Casimir inequalities for the spin-(1, ½, ½, 1) Heisenberg tetramerized chain

Each cell n ∈ ℤ has spins aₙ, bₙ, cₙ and dₙ of lengths 1, ½, ½ and 1 (ħ = 1), and

H = Σₙ [2 (aₙ·bₙ + bₙ·cₙ + cₙ·dₙ) + 3 dₙ·aₙ₊₁].

Bound the ground-state energy per cell, e, in exact rationals by adding angular momenta.

Bounds and percentage ranges are rounded outwards (lower ends down, upper ends up), but a fraction's decimal after ≈ is rounded to the nearest. The gap and percentages come from the printed bounds.

Averaged over n, let x = ⟨aₙ·bₙ + cₙ·dₙ⟩/2, y = ⟨bₙ·cₙ⟩ and z = ⟨dₙ·aₙ₊₁⟩, so that e = 4x + 2y + 3z. A block here is two groups of spins, with one coupling inside each and one between them. The pairs in a group of total length A add up to [A(A + 1) − Σs(s + 1)]/2, and groups of lengths A ≥ B have a scalar product in [−B(A + 1), AB]. A block's lowest level, averaged over its images under the lattice's symmetries, is a linear inequality on the means, and a linear program combines these.

Single bonds give x ≥ −1, y ≥ −3/4 and z ≥ −2, so e ≥ −4 − 3/2 − 6 = −23/2 = −11.5.

Blocks of three spins:
- b₁·(a₁ + c₁) ≥ −½×(3/2 + 1), so x + y ≥ −5/4 (the last optimum had −7/4).
- d₁·(c₁ + a₂) ≥ −1×(3/2 + 1), so x + z ≥ −5/2 (was −3).
Then e = (x + y) + 3(x + z) + y ≥ −5/4 − 15/2 − 3/4 = −19/2 = −9.5. An optimal point is x = −1/2, y = −3/4, z = −2. Such blocks of four, five or six gain nothing in x, y and z alone.

All two-group blocks of up to six among seven consecutive spins (ordered a₁, b₁, c₁, d₁, a₂, …), with 15 unknowns, stay at −19/2.

From above, take products of blocks in which two groups at full length are coupled to their least total spin. The projection theorem gives the moments, and a bond between blocks has their product. Periods of 1 and 2 cells were searched.
- Single spins, repeated every cell: point a₁, c₁ up and b₁, d₁ down. Then x = −1/2, y = −1/4 and z = −1, so e ≤ −11/2 = −5.5.
- Pairs, repeated every cell: couple b₁ with c₁ to a singlet, so that ⟨b₁·c₁⟩ = −3/4; couple d₁ with a₂ to a singlet, so that ⟨d₁·a₂⟩ = −2. Then x = 0, y = −3/4 and z = −2, so e ≤ −15/2 = −7.5.
- Up to five spins, repeated every cell: couple c₁ + a₂ (spin 3/2) with d₁ + b₂ (spin 3/2) to a singlet, so that, for example, ⟨c₁·b₂⟩ = −5/12, ⟨d₁·a₂⟩ = −5/3 and ⟨c₁·d₁⟩ = −5/6. Then x = −5/6, y = 0 and z = −5/3, so e ≤ −25/3 ≈ −8.3333.

Numerically, locally translation-invariant density matrices on 9 spins certify e ≥ −8.672 (1 s for the best cluster tried), and a matrix-product state of bond dimension 32 certifies e ≤ −8.606 (0.6 s). The gap between the rational bounds −19/2 and −25/3 is 1.17, about 14% of |e| ≈ 8.606. By the numerical bounds, the rational lower bound's own error is 70 to 77% of that gap.

The matrix-product state has x = −0.78668, y = −0.27346 and z = −1.63778 (uncertified). Its excess over −19/2 is the sum of each inequality's slack times its multiplier:

inequality | slack | multiplier | product
x + y ≥ −5/4 | 0.18986 | 1 | 0.1899
x + z ≥ −5/2 | 0.07554 | 3 | 0.2266
y ≥ −3/4 | 0.47654 | 1 | 0.4765

These products, from the rounded means, add up to 0.8930.

With coupling J on the z bonds, e = 4x + 2y + Jz. The inequalities above give:

J | optimal x, y, z | e ≥
0 to 2 | −1, −1/4, −3/2 | −9/2 − (3/2)J
2 to 8 | −1/2, −3/4, −2 | −7/2 − 2J